The quadrupole polarizability of a harmonic well with a repulsive 1/r² core, in three dimensions

One particle moves in the 3D continuum with H = −½∇² + V and V = 3/r² + r²/2. The positive function ψ = r² exp(−r²/2) solves Hψ = Eψ with E = 7/2, and so is the ground state. For W = r² P₂(cos θ), bound α = 2⟨Wψ|(H − E)⁻¹|Wψ⟩/⟨ψ|ψ⟩ from both sides, using only averages in ψ. Bounds are rounded outwards. Widths are taken from the printed bounds; other table entries, intermediate steps and diagnostics use unrounded values.

As an exception, percentages come from the printed numbers.

The density ψ² has ⟨r²⟩ = 7/2, ⟨r⁴⟩ = 63/4 and ⟨r⁶⟩ = 693/8. With u = rψ′/ψ, ⟨u²r²⟩ = 301/8, ⟨u²r⁴⟩ = 4473/16 and ⟨u²r⁶⟩ = 74151/32, and by parts ⟨2urᵏ⟩ = −(k + 3)⟨rᵏ⟩. The angular factor Y = P₂(cos θ) has mean square 1/5, and −r²∇²Y = 6Y.

For a trial response Fψ, the energy above E is ½⟨|∇F|²⟩, so Hylleraas's principle reads α ≥ ⟨4FW − |∇F|²⟩. With F = f(r)Y this is (1/5)⟨4fr² − f′² − 6f²/r²⟩. The best multiple of r² gives Kirkwood's α ≥ (1/5)×(63/2)²/35 = 567/100 = 5.67. Adding r⁴ gives the matrix [35, 441/2; 441/2, 7623/4] and source v = (63/2, 693/4), so f = 99r²/82 − 2r⁴/41 and α ≥ (1/5)×(4851/164) = 4851/820 ≈ 5.9158.

From above, take any flow J that carries the induced charge, −∇·(ψ²J) = 2ψ²W. Then ⟨4FW − |∇F|²⟩ = ⟨|J|² − |J − ∇F|²⟩, so α ≤ ⟨|J|²⟩ (Thomson's principle), with no need for a gap. For J = aY r̂ + br∇Y, any a(r) fixes 6b = 2r³ + ra′ + (2 + 2u)a, and α ≤ (1/5)⟨a² + 6b²⟩. A purely angular flow gives α ≤ (2/15)⟨r⁶⟩ = 231/20 = 11.55. For a = cr, the bound is (1/30)[693/2 − 2×126c + Bc²], with B = 4×(301/8) − 15×(7/2) = 98. At c = 9/7 it is α ≤ 123/20 = 6.15. Two terms have B = [98, 567; 567, 4158] and the source 4v, so a = 99r/65 − 8r³/195 and α ≤ 7931/1300 ≈ 6.1008.

With n terms on each side (powers 2, 4, 6, 8, … in f, and one lower in a):
n | ms | α ≥ | α ≤ | width/α
1 | 0.5 | 5.67 | 6.15 | 7.9%
2 | 1 | 5.91 | 6.11 | 3.3%
3 | 2 | 5.997 | 6.086 | 1.5%
4 | 6 | 6.031 | 6.080 | 0.81%
6 | 12 | 6.056 | 6.075 | 0.31%
8 | 29 | 6.0650 | 6.0735 | 0.14%
12 | 83 | 6.0699 | 6.0727 | 0.046%

Before rounding, the width is exactly ⟨|J − ∇F|²⟩. Kirkwood's value, 567/100, is 6.6% too low. Read backwards with the last row, Unsöld's α ≤ 2⟨W²⟩/Δ limits the gap Δ from E to this channel's spectrum to at most 1.038.